The transverse-field Ising model on a triangulated polyhedron with 16 vertices, at Γ = 1

With Pauli matrices on 16 sites, H = C − Γ Σ Xᵢ and C = Σ J ZᵢZⱼ over 42 bonds:
J = −1 on the path 1–2–…–16, 1–3, 1–4, 2–4, 2–11, 2–14, 2–15, 3–5, 3–9, 3–11, 4–7, 4–14, 5–7, 5–8, 5–9, 6–8, 7–13, 7–14, 8–12, 8–13, 9–11, 9–12, 10–12, 11–15, 12–15, 13–15, 13–16, 14–16
Bound the lowest energy E₀.

Bounds are rounded outwards (lower ones down, upper ones up), and the values g(b) are rounded down before they are summed. Errors come from the printed bounds.

C is least, −42, in 2 configurations, such as all up. So −42 − 16×1 = −58 ≤ E₀ ≤ −42. Give each site half of its bonds' energy, of size at most ½Σ|J|. Xᵢ anticommutes with that, so E₀ ≥ −4×√(1² + 1.5²) − 12×√(1² + 3²) ≥ −45.159.

No off-diagonal element is positive, so E₀ ≥ min Hψ/ψ over configurations, for any ψ > 0 (Barta). Take ψ = r^(C/2) with r = 0.672. If flipping site i raises C by 2bᵢ, then Hψ/ψ = Σ g(bᵢ) with g(b) = −b/2 − 0.672ᵇ, which is at least −3.093 at b = 6, −2.204 at 4, −1.804 at 3, −1.452 at 2, −1.172 at 1, −1 at 0, −0.989 at −1, −1.215 at −2, −1.796 at −3, −2.904 at −4, −7.859 at −6. The worst configuration at 8 of the 24 values of C:
C | configurations | down spins of the worst | Hψ/ψ
−42 | 2 | {} | 12g(6) + 4g(3) ≥ −44.332
−36 | 8 | {1} | 9g(6) + 3g(4) + 3g(3) + g(−3) ≥ −41.657
−30 | 36 | {2} | 6g(6) + 5g(4) + 3g(3) + g(1) + g(−6) ≥ −44.021
−16 | 672 | {1,2,5} | 2g(6) + 6g(4) + 2g(3) + g(1) + 2g(0) + g(−1) + g(−4) + g(−6) ≥ −37.942
−8 | 3120 | {4,6,7,9} | g(6) + 4g(4) + g(3) + 2g(2) + 2g(1) + g(0) + g(−1) + 2g(−2) + g(−4) + g(−6) ≥ −34.143
−6 | 4092 | {2,7,9} | 3g(4) + g(3) + 6g(2) + 3g(1) + 3g(−6) ≥ −44.221
0 | 7936 | {4,6,9,13} | 3g(4) + 3g(2) + 3g(1) + 3g(0) + g(−3) + 3g(−6) ≥ −42.857
14 | 144 | {1,4,5,6,9,11,13,14} | 4g(0) + 4g(−1) + 4g(−2) + 4g(−4) ≥ −24.432
The other 16 values of C give at least −43.984, so Barta's bound is E₀ ≥ −44.332.

The eigenvector certifies −43.66041 ≤ E₀ ≤ −43.66040. It has mean X ≈ 0.21, and weight ≈ 0.82 on the 2 minima of C. Optimized Barta and Rayleigh bounds, with sizes counted after symmetry, and errors from that upper end relative to the 1.6604 that it gains below −42:
  log ψ ∝ C (1 parameter, 0.1 s): −44.314 (39%) and −43.361 (18%)
  a weight per bond (4 parameters, 0.2 s): −43.826 (10%) and −43.465 (12%)
  + ZᵢZⱼ at distance 2 (9 parameters, 0.2 s): −43.773 (6.8%) and −43.625 (2.1%)
  + all ZᵢZⱼ (12 parameters, 0.2 s): −43.735 (4.5%) and −43.635 (1.5%)
  + any function of each bᵢ (17 parameters, 0.6 s): −43.6673 (0.42%) and −43.66005 (0.021%)
Minimizing ⟨H⟩ subject only to ⟨O†O⟩ ≥ 0 needs no enumeration. It gives −43.816 (9.4%; 38 moments) with O spanned by 1 and single Paulis, −43.816 (9.4%; 144 moments, 0.2 s) with bond ZZ too and −43.6619 (0.090%; 1417 moments, 9 s) with all bond strings.

The two simple lower bounds at other fields, each retuned:
Γ | anticommutation ≥ | r | Barta ≥ | E₀ ≤
0.25 | −42.21 | 0.53 | −42.22 | −42.10
3 | −64.33 | 0.8268 | −60.29 | −56.71
10 | −165.74 | 0.9473 | −162.78 | −161.19